Is the ground state in a magnetic field rotationally symmetric?

(a) A particle in the plane has H = −∇² − BL + B²r²/4 + v, with L its angular momentum, B = 1 and v = r² − 16r. Let E(m) be its lowest energy with L = m. Without a field the ground state has m = 0. Prove or refute that it still has.
(b) As in (a), with v = 2r² − 16r.

Bounds are rounded outwards (lower ones down, upper ones up). Differences and percentages come from the rounded numbers as printed.

(a) For ψ = rᵐe^(imθ)f(r) with m ≥ 0, f is a radial function in 2m + 2 dimensions with V = v + B²r²/4 − mB, and E(−m) = E(m) + 2mB.

For m = 5, V = 5r²/4 − 16r − 5. Take f = φ = r⁴⁰ e^(−7r), so that f′/φ = 40/r − 7. Averaging over the normalized φ², ⟨rⁿ⁺¹⟩/⟨rⁿ⟩ = (n + 92)/14, so ⟨1/r²⟩ = 14/585, ⟨1/r⟩ = 2/13, ⟨r⟩ = 46/7 and ⟨r²⟩ = 2139/49. Then
  kinetic = ⟨49 − 560/r + 1600/r²⟩ = 49 − 1120/13 + 4480/117 = 133/117
  potential = ⟨5r²/4 − 16r − 5⟩ = 10695/196 − 736/7 − 5 = −10893/196
and E(5) ≤ 133/117 − 10893/196 < −54.43.

For m = 0, V = 5r²/4 − 16r. For real W(r), integrating ‖ψ′ + Wψ‖² by parts gives H = A†A + U, with A = d/dr + W and U = V + div W − W², where div W = W′ + W/r (it is enough to treat ψ that vanish near r = 0). As A†A ≥ 0, E(0) ≥ inf U, and a number lies under U if the difference can be written with no negative term. With W = ar, U = (5/4 − a²)r² − 16r + 2a, and inf U is largest near a = 0.0244. For W = r/20,
  div W = 1/10 and W² = r²/400
  U = 499r²/400 − 16r + 1/10
  U + 205/4 = 499r²/400 − 16r + 1027/20 = (499/400)(r − 3200/499)² + 473/9980 ≥ 0
so E(0) ≥ −205/4 = −51.25.

So the claim is false. Uncertified, the levels for m = 0 to 5 are −50.088, −51.063, −51.987, −52.862, −53.687 and −54.465. The proved E(0) − E(5) ≥ −51.25 + 54.43 = 3.18 is 73% of the numerical difference.

(b) For m = 5, V = 9r²/4 − 16r − 5. Take f = φ = r¹⁷ e^(−6r), so that f′/φ = 17/r − 6. Averaging over the normalized φ², ⟨rⁿ⁺¹⟩/⟨rⁿ⟩ = (n + 46)/12, so ⟨1/r²⟩ = 4/55, ⟨1/r⟩ = 4/15, ⟨r⟩ = 23/6 and ⟨r²⟩ = 1081/72. Then
  kinetic = ⟨36 − 204/r + 289/r²⟩ = 36 − 272/5 + 1156/55 = 144/55
  potential = ⟨9r²/4 − 16r − 5⟩ = 1081/32 − 184/3 − 5 = −3125/96
and E(5) ≤ 144/55 − 3125/96 < −29.93.

For m = 0, V = 9r²/4 − 16r. With W = ar, U = (9/4 − a²)r² − 16r + 2a, and inf U is largest near a = 0.0787. For W = r/4,
  div W = 1/2 and W² = r²/16
  U = 35r²/16 − 16r + 1/2
  U + 144/5 = 35r²/16 − 16r + 293/10 = (35/16)(r − 128/35)² + 3/70 ≥ 0
so E(0) ≥ −144/5 = −28.8.

So the claim is false. Uncertified, the levels for m = 0 to 5 are −26.966, −27.880, −28.625, −29.212, −29.655 and −29.969. The proved E(0) − E(5) ≥ −28.8 + 29.93 = 1.13 is 38% of the numerical difference.